The order of 2 forms of FNS, by two-sided energy bounds

A. FNS lies in the yz plane, with z pointing from N to S and F on the +y side. It has F–N = 1.41 Å, N–S = 1.56 Å and ∠FNS = 112°. Its state is the lowest ¹A′ in Cs, from 8a′² 9a′² 10a′² 2a″² 11a′² 12a′² 3a″² 13a′².
B. FSN lies in the yz plane, with z pointing from S to N and F on the +y side. It has F–S = 1.69 Å, S–N = 1.46 Å and ∠FSN = 117°. Its state is the lowest ¹A′ in Cs, from 8a′² 9a′² 10a′² 2a″² 11a′² 12a′² 3a″² 13a′².

At each geometry Ĥ is the Coulomb Hamiltonian of 16 electrons (16 more are frozen) in 11 orbitals: the highest occupied orbitals of restricted Hartree–Fock in cc-pVTZ, and the virtual combinations that complete the STO-3G space by largest overlap. Its rounded integrals define a finite-basis problem, not the continuum one. Bound the energy differences, in mEh, from k Lanczos steps on each Hartree–Fock (HF) determinant. Bounds are rounded outwards. Widths are taken from the printed bounds; other table entries, intermediate steps and diagnostics use unrounded values.

As exceptions, Ritz differences, bounds on differences and percentages based on them come from bounds that are already rounded. The percentage after “at least” is rounded down.

Count each spectrum from its own HF energy (−551.345 Eh for A), so that the first Lanczos element is a₁ = 0. Later diagonal elements are a_k, and off-diagonal ones b_k. β is the second level rounded down, proved by an untimed Cholesky factorization of the whole matrix with its lowest state lifted. Percentages are the largest uncertified weights of excitations.
form | HF energy | states | second level | β | largest part of b₁² | b₁ | a₂ | b₂
A | 0 | 4627 | 52% 3a″ → 4a″ | 161 | 9.5% 3a″² → 4a″² | 424.37 | 1709.02 | 811.88
B | −57.58477 | 4627 | 47% 3a″ → 4a″ | 184 | 8.7% 3a″ 13a′ → 4a″ 14a′ | 415.80 | 1809.53 | 852.43

The lowest Ritz value U is an upper bound, and Temple's U − σ²/(β − U) a lower one. Lehmann's, the best from the same moments, is the lowest level after adding the diagonal element that makes β an eigenvalue. Take k = 2. For B, U = 1809.53/2 − √(1809.53²/4 + 415.80²) ≈ −90.97, with the residual σ = 852.43×90.97/√(415.80² + 90.97²) = 182.19, so Temple gives −90.97 − 182.19²/274.97 ≈ −211.7. Lehmann's extra element is 184 + 852.43²/(1809.53 − 184 + 415.80²/184) = 467.3, which gives −192.2. For A, U = 1709.02/2 − √(1709.02²/4 + 424.37²) ≈ −99.57, with the residual σ = 811.88×99.57/√(424.37² + 99.57²) = 185.46, so Temple gives −99.57 − 185.46²/260.57 ≈ −231.6. Lehmann's extra element is 161 + 811.88²/(1709.02 − 161 + 424.37²/161) = 408.2, which gives −210.8.

To enclose the difference between A and B (uncertified, 49.81), start from that of the HF energies, add a bound on the first one's correlation energy, and subtract the opposite bound on the second's. The correlation energies shown use Lehmann's bound:
k | ms | correlation, B | correlation, A | Ritz difference (no bound) | Temple | Lehmann | width/difference
1 | 46 | [−939.7, 0] | [−1118.6, 0] | 57.6 | [−1061.1, 997.3] | [−1061.1, 997.3] | 41
2 | 110 | [−192.2, −90.9] | [−210.8, −99.5] | 49.0 | [−83.2, 169.8] | [−62.4, 150.3] | 4.3
3 | 160 | [−130.8, −104.8] | [−141.7, −114.7] | 47.68 | [9.5, 85.2] | [20.6, 73.7] | 1.1
4 | 220 | [−120.4, −109.2] | [−129.3, −119.2] | 47.58 | [29.2, 70.6] | [37.4, 58.8] | 0.43
6 | 310 | [−116.1, −112.5] | [−124.2, −121.7] | 48.38 | [42.0, 60.9] | [45.8, 52.0] | 0.12
8 | 430 | [−115.1, −113.9] | [−122.93, −122.33] | 49.15 | [47.80, 53.66] | [48.55, 50.36] | 0.036
10 | 540 | [−114.85, −114.56] | [−122.65, −122.50] | 49.64 | [49.29, 51.07] | [49.49, 49.94] | 0.0090
12 | 660 | [−114.801, −114.739] | [−122.581, −122.548] | 49.78 | [49.686, 50.126] | [49.742, 49.838] | 0.0019

Against the uncertified −114.79 and −122.57, the printed upper bounds at k = 4 are off by 5.59 and 3.37, which cancel to 2.22 in their difference. In the enclosure they add, along with Lehmann's 5.61 and 6.73, to 21.3 before its own rounding. The first row to prove that A lies above B is k = 3. Correlation within this space lowers the difference by at least 13%.

form | largest weights (uncertified) | correlation, k = 12 | above B | kJ/mol | CCSD(T), kJ/mol
A | 90% RHF and 3.1% 3a″² → 4a″² | [−122.581, −122.548] | [49.742, 49.838] | [130.59, 130.85] | 137.9
B | 90% RHF and 1.6% 3a″² → 4a″² | [−114.801, −114.739] | 0 | 0 | 0

No other symmetry of the same spin in this space falls below these bounds. The last column, uncertified, correlates the valence electrons in all of cc-pVTZ. It puts A 5.5% above the middle of its interval, an effect of the small space that the bounds do not cover.